The best shape of cluster for the Hubbard model on a two-dimensional net with hexagons and two sites per cell at n = 3/4

Spin-½ electrons move on an infinite two-dimensional lattice with sites A and B in each cell. Each cell's bonds, with the far end's cell offset in brackets, are of two types:
  α: A–B, B–A(1,0)
  β: A–A(1,1)
Coordination numbers are 4 for A, and 2 for B.

  H = −Σ_bonds t T_ij + Σ_sites U d_i,

with T_ij = Σ_σ (c†_iσ c_jσ + h.c.), n_i = n_i↑ + n_i↓ and d_i = n_i↑ n_i↓. Here t = 1 and U = 2. There are n = 3/4 electrons per site, or 3/2 per cell, and e is the ground-state energy per site.

Which of these clusters of five sites gives the highest lower bound on e? Sites are named by position, so B10 is site B of cell (1,0).
  (a) A00 B00 A11 A22 A33
  (b) A00 B01 A11 A22 A33
  (c) A00 B00 A11 A22 B22
  (d) A00 B00 A10 B10 A21
  (e) A00 A01 B01 A11 A22
  (f) A00 B00 A10 A11 A21
  (g) A00 B00 B01 A11 B11
  (h) A00 B00 A10 A11 B11
  (i) A00 B01 A11 B11 A22

Bounds are rounded outwards (lower ones down, upper ones up). Gaps come from the printed numbers.

Averaging a ground state over the lattice's symmetries keeps its energy and gives equivalent terms equal means. So if a cluster operator h has the same total coefficient, for each type of term, as one cell of H − μ Σ n_i, then 2e − 1.5μ = ⟨h⟩, which is at least the lowest level λ of h over all sectors of particle number and Sᶻ. Each bound has its own best μ, and a cluster's means refer to a mixture of the lowest states of h with the right density. A cell has two α bonds and one β bond, so with the sites numbered as listed, equal weights are:
cluster | bonds | shape | weight of a bond (α, β) | of a site (A, B)
(a) | α 12, β 13 34 45 | path | 2, 1/3 | 1/4, 1
(b) | α 23, β 13 34 45 | tree | 2, 1/3 | 1/4, 1
(c) | α 12 45, β 13 34 | path | 1, 1/2 | 1/3, 1/2
(d) | α 12 23 34, β 35 | tree | 2/3, 1 | 1/3, 1/2
(e) | α 23 34, β 14 45 | tree | 1, 1/2 | 1/4, 1
(f) | α 12 23, β 14 35 | path | 1, 1/2 | 1/4, 1
(g) | α 12 34 45, β 14 | tree | 2/3, 1 | 1/2, 1/3
(h) | α 12 23 45, β 14 | path | 2/3, 1 | 1/3, 1/2
(i) | α 23 34, β 13 35 | star | 1, 1/2 | 1/3, 1/2

Upper bounds come from trial states. Uncorrelated sites, filled at random so as to minimize just the on-site terms, have energy 0. A Hartree–Fock state with no appreciable local spins and about equal densities on equivalent sites gives e ≤ −1.1118. Separate strips holding 11/12 of the bonds, in matrix-product states of bond dimension 50, give e ≤ −0.9723. A gap is the distance from a lower bound to −1.1118, relative to the energy 1.1118 gained over the uncorrelated sites.

Each bound is at its best μ. N lists the particle numbers in one optimal mixture, with uncertified probabilities.
cluster | equal weights | optimized weights | gap | N | seconds
(a) | −2.1196 | −1.8045 | 62% | 3 (0.165), 4 (0.687), 5 (0.136), 6 (0.008), others (0.004) | 0.3
(b) | −2.0129 | −1.6997 | 53% | 3 (0.221), 4 (0.605), 5 (0.173), others (0.001) | 0.3
(c) | −1.8534 | −1.7862 | 61% | 3 (0.15), 4 (0.85) | 0.1
(d) | −1.6728 | −1.4752 | 33% | 3 (0.15), 4 (0.85) | 0.2
(e) | −1.6298 | −1.4968 | 35% | 3 (0.17), 4 (0.83) | 0.2
(f) | −1.7080 | −1.6694 | 50% | 4 | 0.1
(g) | −1.5484 | −1.4814 | 33% | 3 (0.38), 4 (0.62) | 0.2
(h) | −1.7269 | −1.6499 | 48% | 3 (0.15), 4 (0.85) | 0.2
(i) | −1.4289 | −1.3332 | 20% | 2 (0.03), 3 (0.11), 4 (0.84), 5 (0.01), 6 (0.01) | 0.2

Cluster (i) is best either way. Reweighting helps (a) most, by 0.3151.

The weights of (a), at μ = −1.02, round to
  h = −2 T_12 − 0.71 T_13 − 0.29 T_34 + 1.62 d_1 + 0.46 d_3 − 0.08 d_4 + 2 d_2 + 0.94 n_1 − 0.08 n_3 + 0.16 n_4 + 1.02 n_2.
With 0, 1, 2, … electrons the lowest levels are about 0.00, −1.26, −2.086, −2.086, −2.086, −2.080, −2.074, −1.56, −0.83, 3.23, 8.08. The proved minimum gives e ≥ [−2.0862 − 1.02 × 1.5]/2 = −1.8081. A separate certificate, not shown, has less rounded coefficients, and its own minimum over all particle numbers gives −1.8045.

The weights of (d), at μ = 0.15, round to
  h = −0.13 T_12 − 0.99 T_23 − 0.88 T_34 − T_35 + 0.02 d_1 + 1.87 d_3 + 0.11 d_5 + 1.22 d_2 + 0.78 d_4 + 0.06 n_1 − 0.17 n_3 − 0.04 n_5 − 0.05 n_2 − 0.1 n_4.
The levels are about 0.00, −1.78, −3.140, −3.179, −3.177, −3.163, −3.00, −2.64, −1.87, 0.46, 3.40. The proved minimum gives e ≥ [−3.1795 + 0.15 × 1.5]/2 ≥ −1.4773. A separate certificate with less rounded coefficients gives −1.4752.

For (i), at μ = 0.31, h is the sum over rows of the coefficient times the average of the operators.
operators | equal share | mean at equal shares (uncertified) | optimized coefficient, rounded
d_i on A, total 2:
  d_1, d_5 | 2/3 | 0.03 | 0
  d_3 | 1/3 | 0.21 | 2
n_i on A, total −0.31:
  n_1, n_5 | 2/3 | 0.98 | 0
  n_3 | 1/3 | 0.96 | −0.31
The terms that leave no choice add −2(T_23 + T_34)/2 − (T_13 + T_35)/2 + 2(d_2 + d_4)/2 − 0.31(n_2 + n_4)/2.
The levels are about 0.00, −1.80, −3.130, −3.130, −3.131, −3.131, −3.131, −2.96, −2.29, −0.10, 2.76. The proved minimum gives e ≥ [−3.1315 + 0.31 × 1.5]/2 ≥ −1.3333. A separate certificate with less rounded coefficients gives −1.3332. Equal weights let ⟨d_3⟩ exceed ⟨d_1⟩ by 0.18, and the optimum brings both to about 0.14.

The gap 0.2214 of (i) splits among the terms of H by the difference of their uncertified means:
term | coefficient per site | mean in the bound | in the best trial state | part of the gap
T_ij on α bonds | −1 | 1.202 | 1.020 | 0.182
T_ij on β bonds | −0.5 | 0.643 | 0.757 | −0.057
d_i on A | 1 | 0.142 | 0.181 | 0.039
d_i on B | 1 | 0.049 | 0.106 | 0.057

Two shapes can share H, each adding its own λ. Pairing (i) with (d) gives −1.3324, and pairing it with (a), (b), (c), (e), (f), (g) or (h) gains nothing at this precision.

Result: −1.3324 ≤ e ≤ −1.1118, a gap of 20%. The lower bound comes from pairing (i) with (d), by a separate certificate that is not shown.

With U tripled, the optimized bounds become (a) −1.4761, (b) −1.3819, (c) −1.4483, (d) −1.1996, (e) −1.2107, (f) −1.3442, (g) −1.1953, (h) −1.3287 and (i) −1.0829, so the lead is unchanged.